A three-state model of the number of promoted electrons in H₂CPH₂⁺, bounded by hand

H₂CPH₂⁺ has the twofold axis z pointing from C to P, and its two ends twisted by τ from the planar (yz) form. It has C–H = 1.10 Å, C–P = 1.64 Å, P–H′ = 1.40 Å, ∠HCP = 121°, ∠H′PC = 121° and τ = 0°. Take the Coulomb Hamiltonian Ĥ of 8 electrons (16 more are frozen) in 8 orbitals: 2b₂² 7a₁² 3b₂² 2b₁² of Hartree–Fock (RHF) in cc-pVDZ, and the lowest 4 of the 6 virtual combinations closest to the STO-3G space. A is the number of promoted electrons, the total occupation of the orbitals that RHF leaves empty.

Keep only the RHF determinant Φ and the normalized parts 2b₁² → 3b₁² of ĤΦ and 7a₁ 2b₁ → 3b₁ 9a₁ of ĤΦ. In that order, rounding defines a finite model. With rows separated by semicolons, the energy above Φ's, in 0.01 Eh, is
H = [0, 12, 8; 12, 58, 7; 8, 7, 120],
and A = 0.1B, with
B = [0, 0, 0; 0, 20, 0; 0, 0, 20].
Enclose ⟨B⟩ in the lowest eigenvector ψ of H, whose eigenvalue is E₀. Bounds are rounded outwards.

The bounds on s² and 2sΔ, and the second proof's energy U, are rounded up before they are used. Widths and the percentage come from the printed numbers.

Without its first row and column, H has Gershgorin discs that start at 58 − 7 = 51 and 120 − 7 = 113. By interlacing, its second eigenvalue is at least β = 51. The discs of B give 0 ≤ B ≤ 20. A trial vector with mean energy U and variance σ² is within an angle of ψ whose sine s obeys s² ≤ σ²/(σ² + (β − U)²). If B has mean b and variance Δ² in it, splitting ψ along and across it gives b − 2sΔ − s²(b − 0) ≤ ⟨B⟩ ≤ b + 2sΔ + s²(20 − b).

Φ itself has U = b = 0, σ² = 12² + 8² = 208 and Δ² = 0. So s² ≤ 208/(208 + 51²) ≈ 0.0741, 2sΔ ≤ 0, and ⟨B⟩ lies in [0.0, 1.5].

First-order perturbation theory gives (1, −12/58, −8/120), and 20 times that rounds to v = (20, −4, −1). Then v·v = 417, Hv = (−56, 1, 12) and Bv = (0, −80, −20), so U = −1136/417 ≈ −2.724221, σ² = 3281/417 − U² ≈ 0.44673, b = 340/417 ≈ 0.815 and Δ² = 6800/417 − b² ≈ 15.64. So s² ≤ 0.44673/(0.44673 + 53.724²) ≈ 0.000155, 2sΔ ≤ 0.0985, and ⟨B⟩ lies in [0.71, 0.92].

Correcting each entry but the first by its residual over H_ii − U gives (20, −4 + 9.9/60.7, −1 − 9.3/122.7), and 5 times that rounds to v = (100, −19, −5). Then v·v = 10386, Hv = (−268, 63, 67) and Bv = (0, −380, −100), so U = −28332/10386 ≈ −2.727903, σ² = 80282/10386 − U² ≈ 0.28837, b = 7720/10386 ≈ 0.743 and Δ² = 154400/10386 − b² ≈ 14.31. So s² ≤ 0.28837/(0.28837 + 53.728²) ≈ 9.99×10⁻⁵, 2sΔ ≤ 0.0757, and ⟨B⟩ lies in [0.66, 0.83].

Correcting each entry but the first by its residual over H_ii − U gives (100, −19 − 11.2/60.7, −5 − 53.4/122.7), and 5 times that rounds to v = (500, −96, −27). Then v·v = 259945, Hv = (−1368, 243, 88) and Bv = (0, −1920, −540), so U = −709704/259945 ≈ −2.73020831, σ² = 1938217/259945 − U² ≈ 0.0022206, b = 198900/259945 ≈ 0.765 and Δ² = 3978000/259945 − b² ≈ 14.72. So s² ≤ 0.0022206/(0.0022206 + 53.73²) ≈ 7.70×10⁻⁷, 2sΔ ≤ 0.00674, and ⟨B⟩ lies in [0.758, 0.772].

A second proof needs no gap. If H + λB − L is positive, its mean in ψ gives λ⟨B⟩ ≥ L − E₀ ≥ L − U, with U = −2.7302 from the last v. Each L is just under the lowest eigenvalue of H + λB, found numerically, at the best of 12 round λ of each sign. For λ = 0.02 and L = −2.71511 that matrix is [2.71511, 12, 8; 12, 61.11511, 7; 8, 7, 123.11511]. Eliminating from the last row up, exactly but shown rounded, leaves [2.195271, 11.545141; 11.545141, 60.717108], and finally 2.195271 − 11.545141²/60.717108 ≈ 4×10⁻⁶. All pivots are positive, so ⟨B⟩ ≥ (−2.71511 + 2.7302)/0.02 = 0.7545.

For λ = −0.01 and L = −2.73788 that matrix is [2.73788, 12, 8; 12, 60.53788, 7; 8, 7, 122.53788]. Eliminating from the last row up, exactly but shown rounded, leaves [2.215593, 11.542998; 11.542998, 60.138004], and finally 2.215593 − 11.542998²/60.138004 ≈ 8×10⁻⁶. All pivots are positive, so ⟨B⟩ ≤ (−2.73788 + 2.7302)/(−0.01) = 0.768.

The two intervals are about equally wide. Together they put ⟨B⟩ in [0.758, 0.768], and this model's ⟨A⟩ in [0.0758, 0.0768]. Diagonalization (uncertified) gives E₀ = −2.73024, a second eigenvalue of 59.2 against β = 51, and ⟨B⟩ = 0.761, of whose size the width is 1.3%. With all ¹A₁ states of these orbitals, ⟨A⟩ would be 0.11; the bounds cover neither the truncation nor the rounding.